A particle in a floor plan of 13 rectangles

· A · · · ·
· B C D E F
G H I J K ·
L M · · · ·

The columns are 1, 2, 2, 2, 1 and 1 wide, and the rows, from the top, 4, 4, 2 and 3 high. Bound the lowest eigenvalue λ of the continuum −∇² in the lettered region, with ψ = 0 on its walls. Is the five-point finite-difference eigenvalue a bound here?

Bounds are rounded outwards (lower ones down, upper ones up). Gaps and percentages come from the printed bounds.

Enlarging the region lowers λ, so the enclosing 9×13 box gives λ ≥ π²(1/81 + 1/169) ≥ 0.1802. Rounding it into a disc of the same area 65 also lowers it (Faber–Krahn), so λ ≥ 2.4048²π/65 ≥ 0.2795. Along a wall-to-wall chord of length ℓ, the kinetic energy is at least π²/ℓ² per unit probability. Summed over the axis-parallel chords through a point, 1/ℓ² is 1/169 + 1/64 = 233/10816 in B and H; 1/64 + 1/36 = 25/576 in C, D, E, I, J and K; 1/64 + 1/25 = 89/1600 in G; 1/64 + 1/16 = 5/64 in F; 1/169 + 1/9 = 178/1521 in M; 1/25 + 1/9 = 34/225 in L; and no less in A. So λ ≥ 233π²/10816 ≥ 0.2126.

The inscribed 7×6 rectangle BCDEHIJK gives λ ≤ 85π²/1764 ≤ 0.4756. A better trial state mixes the normalized ground states of three rectangles, each extended by zero: u₁ on BCDEHIJK (7×6, level 0.4756), u₂ on BCDEF (8×4, level 0.7711) and u₃ on GHLM (3×5, level 1.492). Where they overlap, (∫uᵢuⱼ, ∫∇uᵢ·∇uⱼ) is (0.787, 0.338) for u₁u₂; (0.0293, −0.0478) for u₁u₃. These are rounded to the safe side, and ψ = 20u₁ + 2u₂ + u₃ has ∫ψ² ≥ 469.132 and ∫|∇ψ|² ≤ 219.9444, so λ ≤ 0.4689.

Hersch's method gives each shared edge its own number p, and adds p∫ψ² over that edge to the energy on one side and −p∫ψ² on the other, which changes nothing in total. Each rectangle then separates into intervals with these Robin coefficients at their ends (∞ at walls), and λ is at least the lowest rectangle's level. The table gives each interval's two coefficients and its ground state, with rounded constants and coordinates measured within the rectangle, and adds up the exact levels, each rounded down.

rectangle | x ends: ground state | y ends: ground state | level ≥
A | (∞, ∞): sin(πx/2) | (−1.43, ∞): sinh(1.43(4−y)) | 2.467 − 2.045 = 0.422
B | (∞, −0.3): sin(0.526x) | (0.08, 1.43): sin(0.380(4−y) + 0.26) | 0.277 + 0.144 = 0.421
C | (0.3, 0.07): cos(0.405x − 0.64) | (0.26, ∞): sin(0.510(4−y)) | 0.163 + 0.260 = 0.423
D | (−0.07, 0.48): cos(0.365x + 0.19) | (0.34, ∞): sin(0.534(4−y)) | 0.133 + 0.285 = 0.418
E | (−0.48, 1.06): sin(0.244(1−x) + 0.23) | (0.68, ∞): sin(0.604(4−y)) | 0.059 + 0.364 = 0.423
F | (−1.06, ∞): sinh(0.427(1−x)) | (∞, ∞): sin(πy/4) | −0.183 + 0.616 = 0.433
G | (∞, −1.2): sinh(0.790x) | (0.54, ∞): sin(1.03(2−y)) | −0.625 + 1.055 = 0.430
H | (1.2, −0.13): sin(0.464x + 0.37) | (0.88, −0.08): sin(0.459y + 0.48) | 0.215 + 0.210 = 0.425
I | (0.13, 0.07): cos(0.310x − 0.40) | (∞, −0.26): sin(0.572y) | 0.095 + 0.327 = 0.422
J | (−0.07, 0.75): sin(0.441(2−x) + 0.53) | (∞, −0.34): sin(0.475y) | 0.194 + 0.225 = 0.419
K | (−0.75, ∞): sin(0.845(1−x)) | (∞, −0.68): sinh(0.539y) | 0.713 − 0.291 = 0.422
L | (∞, −0.77): sin(0.812x) | (∞, −0.54): sinh(0.484y) | 0.659 − 0.235 = 0.424
M | (0.77, ∞): sin(1.09(2−x)) | (∞, −0.88): sinh(0.871y) | 1.193 − 0.758 = 0.435

Hence λ ≥ 0.418, set by D. Subdividing tightens this. Each row below uses the optimal p on its grid for the lower bound, and Rayleigh–Ritz with piecewise biquadratic functions for the upper one. Graded parts grow as 1:3:5:… from both ends.

parts per side | numbers p | functions | lower | upper | gap/upper | time
1 | 16 | 33 | 0.422 | 0.443 | 4.7% | 8 ms
2 equal | 84 | 169 | 0.428 | 0.439 | 2.5% | 20 ms
4 equal | 376 | 753 | 0.4322 | 0.4370 | 1.1% | 30 ms
8 equal | 1584 | 3169 | 0.4344 | 0.4366 | 0.50% | 0.1 s
8 graded | 1584 | 3169 | 0.43534 | 0.43634 | 0.23% | 0.1 s
16 graded | 6496 | 12993 | 0.43600 | 0.43629 | 0.066% | 0.8 s

The certificate's 0.418 closes 88% of the gap between Faber–Krahn's 0.2795 and the upper bound 0.43629.

On a box, the five-point Laplacian always underestimates λ. On this region it gives, in floating point:

spacing | inner points | eigenvalue | verdict
1/2 | 217 | 0.43874 | too high
1/3 | 520 | 0.43806 | too high
1/4 | 953 | 0.43762 | too high
1/6 | 2209 | 0.43715 | too high
1/8 | 3985 | 0.43690 | too high
1/12 | 9097 | 0.43666 | too high

So it is not a lower bound here.